Metropolis dynamics of the Lifson–Roig helix–coil model

Each residue of an infinite chain is coil (c) or helical (h). A configuration's weight has a factor 1/2 for each h that is next to a c. Each site flips at the rate min(1, new weight/old weight). Bound the generator's gap Δ in equilibrium.

All bounds are rounded outwards (lower ones down, upper ones up). The percentage width comes from the printed bounds.

Minus the generator is H = Σhᵢ, where hᵢ flips site i (the dot), and is a projector times the sum g of its two rates:
context | c → h | h → c | g
cc·cc cc·ch cc·hc ch·cc ch·ch hc·cc hc·ch hc·hc | 1/2 | 1 | 3/2
cc·hh ch·hc hc·hh hh·cc hh·ch | 1 | 1 | 2
ch·hh hh·hc | 1 | 1/2 | 3/2
hh·hh | 1 | 1/4 | 5/4

Path coupling gives Δ ≥ κ if a one-site difference between two copies always heals faster, by κ, than it spreads. It spreads to a neighbour at the difference of that neighbour's two flip rates. The worst contexts, one for each net rate:
context | healing rate | spreading rates at offsets −2,−1,1,2 | net
ccch·hhhc | 3/2 | 1/2, 0, 3/4, 1/2 | −1/4
cchh·hhhc | 5/4 | 0, 1/2, 3/4, 1/2 | −1/2
hhhh·hhhh | 5/4 | 1/4, 3/4, 3/4, 1/4 | −3/4
chhh·hhhh | 5/4 | 1/2, 3/4, 3/4, 1/4 | −1
chhh·hhhc | 5/4 | 1/2, 3/4, 3/4, 1/2 | −5/4
So it fails.

On 2 free sites (in parentheses) between fixed ones, the nonzero blocks of H are
cc(cc,ch,hc,hh)cc (and 3 more with this spectrum): [[2,−1,−1,0], [−2,3,0,−1], [−2,0,3,−1], [0,−2,−2,4]]/2, eigenvalues 0, 3/2 (×2), 3
cc(cc,ch,hc,hh)hc (and 3 more with this spectrum): [[2,−1,−1,0], [−2,4,0,−2], [−2,0,4,−2], [0,−2,−2,4]]/2, characteristic polynomial x(x − 2)(x² − 5x + 5), eigenvalues 0, (5 − √5)/2, 2, (5 + √5)/2
cc(cc,ch,hc,hh)hh (and 3 more with this spectrum): [[3,−2,−1,0], [−2,4,0,−2], [−2,0,4,−2], [0,−2,−1,3]]/2, eigenvalues 0, 3/2, 2, 7/2
ch(cc,ch,hc,hh)hc: [[2,−1,−1,0], [−2,4,0,−2], [−2,0,4,−2], [0,−1,−1,2]]/2, eigenvalues 0, 1, 2, 3
ch(cc,ch,hc,hh)hh (and 1 more with this spectrum): [[6,−4,−2,0], [−4,8,0,−4], [−4,0,8,−4], [0,−2,−1,3]]/4, characteristic polynomial x(x − 2)(8x² − 34x + 27), eigenvalues 0, (17 − √73)/8, 2, (17 + √73)/8
hh(cc,ch,hc,hh)hh: [[8,−4,−4,0], [−4,8,0,−4], [−4,0,8,−4], [0,−1,−1,2]]/4, eigenvalues 0, 1, 2, 7/2

On 3 free sites, the slowest blocks of H are
ch(ccc,cch,chc,chh,hcc,hch,hhc,hhh)hh (and 1 more with this spectrum): [[8,−4,−2,0,−2,0,0,0], [−4,10,0,−4,0,−2,0,0], [−4,0,12,−4,0,0,−4,0], [0,−4,−2,10,0,0,0,−4], [−4,0,0,0,12,−4,−4,0], [0,−4,0,0,−4,12,0,−4], [0,0,−4,0,−4,0,12,−4], [0,0,0,−2,0,−1,−1,4]]/4, characteristic polynomial x(2x² − 11x + 13)(8x⁵ − 116x⁴ + 632x³ − 1606x² + 1881x − 791), eigenvalues 0, 0.949, (11 − √17)/4, 2.12, 2.56, …
hh(ccc,cch,chc,chh,hcc,hch,hhc,hhh)hh: [[10,−4,−2,0,−4,0,0,0], [−4,12,0,−4,0,−4,0,0], [−4,0,12,−4,0,0,−4,0], [0,−4,−2,10,0,0,0,−4], [−4,0,0,0,12,−4,−4,0], [0,−4,0,0,−4,12,0,−4], [0,0,−2,0,−4,0,10,−4], [0,0,0,−1,0,−1,−1,3]]/4, characteristic polynomial x(2x² − 11x + 13)(16x⁵ − 236x⁴ + 1304x³ − 3349x² + 3937x − 1638), eigenvalues 0, 0.905, (11 − √17)/4, 2.11, 2.74, …

A short certificate, checked exactly, is M = 0.5{h₁,h₂} + 0.5{h₂,h₃} + {h₁,h₃} + ΣᵢΣ_P aᵢ(P) g(P) Pᵢ ≥ 0, where h = Σg(P) P, with one projector P for each context:
context | g | a₁, a₂, a₃ | g − Σa
cc·cc | 3/2 | 0.5, −0.25, 0.52 | 0.73
cc·ch | 3/2 | 0.1, 0, 0.67 | 0.73
cc·hc | 3/2 | −0.14, 0.47, 0.44 | 0.73
cc·hh | 2 | 0.2, 0.55, 0.52 | 0.73
ch·cc | 3/2 | 0.45, 0.47, −0.15 | 0.73
ch·ch | 3/2 | 0, 1, −0.23 | 0.73
ch·hc | 2 | 0.75, −0.2, 0.72 | 0.73
ch·hh | 3/2 | 0.2, −0.1, 0.67 | 0.73
hc·cc | 3/2 | 0.6, 0, 0.17 | 0.73
hc·ch | 3/2 | 0, 0.7, 0.07 | 0.73
hc·hc | 3/2 | −0.17, 0.95, −0.01 | 0.73
hc·hh | 2 | 0.2, 0.75, 0.32 | 0.73
hh·cc | 2 | 0.54, 0.53, 0.2 | 0.73
hh·ch | 2 | 0.3, 0.75, 0.22 | 0.73
hh·hc | 3/2 | 0.68, −0.12, 0.21 | 0.73
hh·hh | 5/4 | 0.2, 0.11, 0.21 | 0.73
The anticommutators have total weight 1 at each distance up to 2, as in H², and farther terms commute and have products ≥ 0. So the translates of M add up to at most H² − 0.73H, and Δ ≥ 0.73.

The transfer matrix on cc, ch, hc, hh is [[2,2,0,0], [0,0,1,1], [2,2,0,0], [0,0,1,2]]/2. From x(4x³ − 8x² + 2x + 1) = 0 its top eigenvalue is 1.585, with left vector (1, 1, 0.5850, 0.8546) and right (1, 0.5850, 1, 0.8546). Unrounded, these give P(ccc) = 0.218, P(cch) = 0.127, P(chc) = 0.109, P(chh) = 0.093, P(hcc) = 0.127, P(hch) = 0.074, P(hhc) = 0.093, P(hhh) = 0.159.

Upper bounds. A test function Σₓe^(ikx)uₓ gives Δ ≤ f/S, its Dirichlet form over its variance, per site. Below, [w] is 1 where the string w occurs and 0 elsewhere. For u = [c] at k = 0, f sums probability × rate × |change|² over one direction of each move that contributes: c(h→c) 0.2017 × 1 × 1; h(h→c)c 0.09295 × 1 × 1; ch(h→c)hc 0.02164 × 1 × 1; ch(h→c)hh 0.03700 × 1/2 × 1; hh(h→c)hc 0.03700 × 1/2 × 1; hh(h→c)hh 0.06324 × 1/4 × 1. S is the Fourier sum of the covariances at all distances, and both come from unrounded values. The best few distinct bounds from each length of string, with k the best multiple of π/2 or π/3 for each u:
u | mean | covariance at distance 0, 1, … | k | S | f | Δ ≤
[c] | 0.546 | 0.248, 0.0461, 0.0276 | 0 | 0.4305 | 0.3691 | 0.858
[cc] | 0.345 | 0.226, 0.0986, 0.0184 | 0 | 0.496 | 0.621 | 1.26
[hh] | 0.252 | 0.188, 0.0955, 0.0368 | 0 | 0.5061 | 0.4837 | 0.956
[ccc] | 0.218 | 0.170, 0.0899, 0.0393 | 0 | 0.458 | 0.724 | 1.59
[hhh] | 0.159 | 0.134, 0.0750, 0.0380 | 0 | 0.410 | 0.429 | 1.05
[hhhh] | 0.100 | 0.0902, 0.0532, 0.0298, 0.0151 | 0 | 0.307 | 0.357 | 1.17
Optimizing u on 3, 4, 5, 7, 9 sites (4, 8, 16, 64, 256 parameters, 0.7 s) gives Δ ≤ 0.821, 0.8095, 0.8086, 0.8082, 0.8081 at k = 0.

Lower bounds. Let εₘ be the least nonzero level of m consecutive terms with the worst fixed boundary. Terms more than 2 apart commute, so their products are ≥ 0, and ‖h‖ ≤ 2. Squaring the block and adding its translates, as Knabe did, then gives Δ ≥ (mεₘ − 2² × 2)/(m − 2), which no length below makes positive. More flexibly, a semidefinite program makes Σᵢⱼhᵢhⱼ/(m − |i − j|) − γΣhᵢ/m + Y⊗1 − 1⊗Y ≥ 0 on the block, where Y acts on the excited states of m − 1 terms, within each class of strings that they connect. Over all translates Y cancels and only distant products are missing, so H² ≥ γH and Δ ≥ γ.
m | largest matrix | εₘ ≥ | that boundary | unknowns in Y | γ | seconds
3 | 8 | 0.9049 | hh…hh | 96 | 0.738 | 0.09
4 | 16 | 0.8617 | hh…hh | 448 | 0.789 | 0.2
5 | 32 | 0.8417 | hh…hh | 1920 | 0.8018 | 3
6 | 64 | 0.8315 | hh…hh | – | not run | 0.03
7 | 128 | 0.8258 | hh…hh | – | not run | 0.1
8 | 256 | 0.8224 | hh…hh | – | not run | 0.6

What mattered at m = 5. Each version of that inequality is limited by a worst block state (uncertified), whose products at distance 0, 1, … add up to about the best γ, in units of its energy. With Y = 0 it has 12, 24, 28, 24, 12% of its energy on successive terms, whereas Y forces equal shares.
version | % of its energy in the leading contexts | products by distance | γ
Y = 0 | hh·hh: 37, hc·hh: 11, hh·ch: 11, cc·hh: 8, the rest: 33 | 1.594, −0.744, −0.258, 0.009, 0.0004 | 0.601
no products beyond distance 2 | hh·hh: 31, hc·hh: 9, hh·ch: 9, ch·hh: 8, the rest: 43 | 1.597, −0.609, −0.244 | 0.743
full | hh·hh: 18, cc·hh: 9, hh·cc: 9, ch·hh: 9, the rest: 55 | 1.640, −0.573, −0.286, 0.018, 0.003 | 0.8018

So 0.8018 ≤ Δ ≤ 0.8081, a width of 0.78% of the upper bound.